The lowest band of a two-dimensional electron in a reversing magnetic field

H = −∂²/∂x² + (−i∂/∂y − A(x))² + V(x) acts in the continuum plane. The field B = A′ is −1 for x < 0, 0 for 0 < x < 1.5, 0 for 1.5 < x < 3.5 and 1 for x > 3.5, and A(0) = 0. V is −0.5 for 0 < x < 1.5, and otherwise 0. Enclose E, the bottom of the spectrum.

Bounds are rounded outwards (lower ones down, upper ones up), and the least values of G and the parabolas' minima are rounded down. Gaps come from the printed numbers.

Here A = −x, 0, 0 and x − 3.5 in turn. For ψ = e^(iky)f(x), the potential for f is (A − k)² + V, with lowest level E(k). The commutator of the two velocities gives H ≥ B + V ≥ −1. Keeping some kinetic energy, H ≥ −0.9975∂²/∂x² − 0.05B + V, a potential with steps 0.05, −0.5, 0 and −0.05 whose spectrum starts above −0.096.

From above, take f = 10 + 3x − x² on −2 < x < 5, and 0 elsewhere.
x | ∫f² | ∫f′² | ∫Af² | ∫A²f²
−2 to 0 | 1216/15 | 158/3 | 676/15 | 4048/105
0 to 1.5 | 3981/20 | 9/2 | 0 | 0
1.5 to 3.5 | 28943/120 | 32/3 | 0 | 0
3.5 to 5 | 1557/40 | 93/2 | 10071/640 | 11097/1120
The best k is ⟨A⟩ ≈ 0.1085, with energy 0.2041 + 0.0865 − 0.0118 − 0.1776 (the last from V), so E ≤ 0.102.

At k = 0.1, for any continuous F, expanding ∫(f′ + Ff)² ≥ 0 bounds E(k) by the least of G = F′ − F² + (A − 0.1)² + V.
x | F | G | least
below −0.5 | −0.53 + 0.7x | 0.4291 + 0.942x + 0.51x² | −0.006
−0.5 to −0.25 | −0.58 + 0.6x | 0.2736 + 0.896x + 0.64x² | −0.015
−0.25 to 0 | −0.61 + 0.48x | 0.1179 + 0.7856x + 0.7696x² | −0.031
0 to 0.25 | −0.61 + 0.84x | −0.0221 + 1.0248x − 0.7056x² | −0.023
0.25 to 0.5 | −0.56 + 0.64x | −0.1636 + 0.7168x − 0.4096x² | −0.010
0.5 to 0.75 | −0.5 + 0.52x | −0.22 + 0.52x − 0.2704x² | −0.028
0.75 to 1 | −0.47 + 0.48x | −0.2309 + 0.4512x − 0.2304x² | −0.023
1 to 1.25 | −0.47 + 0.48x | −0.2309 + 0.4512x − 0.2304x² | −0.027
1.25 to 1.5 | −0.52 + 0.52x | −0.2404 + 0.5408x − 0.2704x² | −0.038
1.5 to 1.75 | 0.2 + 0.04x | 0.01 − 0.016x − 0.0016x² | −0.023
1.75 to 2 | 0.2 + 0.04x | 0.01 − 0.016x − 0.0016x² | −0.029
2 to 2.25 | 0.2 + 0.04x | 0.01 − 0.016x − 0.0016x² | −0.035
2.25 to 2.5 | 0.2 + 0.04x | 0.01 − 0.016x − 0.0016x² | −0.040
2.5 to 2.75 | 0.1 + 0.08x | 0.08 − 0.016x − 0.0064x² | −0.013
2.75 to 3 | 0.1 + 0.08x | 0.08 − 0.016x − 0.0064x² | −0.026
3 to 3.25 | 0.1 + 0.08x | 0.08 − 0.016x − 0.0064x² | −0.040
3.25 to 3.5 | −0.03 + 0.12x | 0.1291 + 0.0072x − 0.0144x² | −0.023
above 3.5 | −2.06 + 0.7x | 9.4164 − 4.316x + 0.51x² | 0.285
So E(0.1) ≥ −0.040, against an uncertified estimate of 0.021.

Outside −2.5 ≤ k ≤ 2.5, |A − k| ≥ 2.5 for 0 ≤ x ≤ 3.5. Any zero of A − k then has 2.5 magnetic lengths of uniform field on each side. Cut out with Neumann ends, that oscillator starts above 0.98|B|, and the potential is higher everywhere else, so E(k) ≥ 0.98. In between, E(k) − k² is a minimum of functions linear in k, so it's concave and lies above its chords. Fine step potentials bound E(k) at each node:
k | E(k) ≥ | parabola below E back to the last node (rounded) | its minimum
−2.5 | 6.412 | – | –
−0.4 | 0.224 | k² − 0.0467k + 0.0453 | 0.224 at −0.4
0.1 | 0.020 | k² − 0.1080k + 0.0208 | 0.017 at 0.05
0.3 | 0.068 | k² − 0.1600k + 0.0260 | 0.020 at 0.1
1 | 0.668 | k² − 0.4429k + 0.1109 | 0.068 at 0.3
2.5 | 0.999 | k² − 3.2793k + 2.9473 | 0.258 at 1.64
The weakest stretch, −0.4 to 0.1, gives E ≥ 0.017.

Finite elements at k = 0.067 give E ≤ 0.019639. Adding nodes where the bound is weakest, with each E(k) bounded to five places:
nodes | weakest k | lower | gap/max abs(B) | seconds
2 | 0.54 | −2.9 | 2.9 | 1
4 | 0.19 | 0.0125 | 0.0071 | 2
7 | 0.07 | 0.01944 | 2.0e-4 | 3
8 | 0.06 | 0.019602 | 3.7e-5 | 3
With 8 nodes, the parabolas stay above the unrounded upper bound outside [0, 0.1], so any minimizing k lies there.

At k = 0.067, ⟨x⟩ ≈ 1.30, ⟨(A − k)²⟩ ≈ 0.0467 and E″ ≈ 1.8, and the regions hold 0.1146, 0.4877, 0.3614 and 0.0363 of the state (uncertified). The band dips at least 0.980 below the bulk Landau level 1.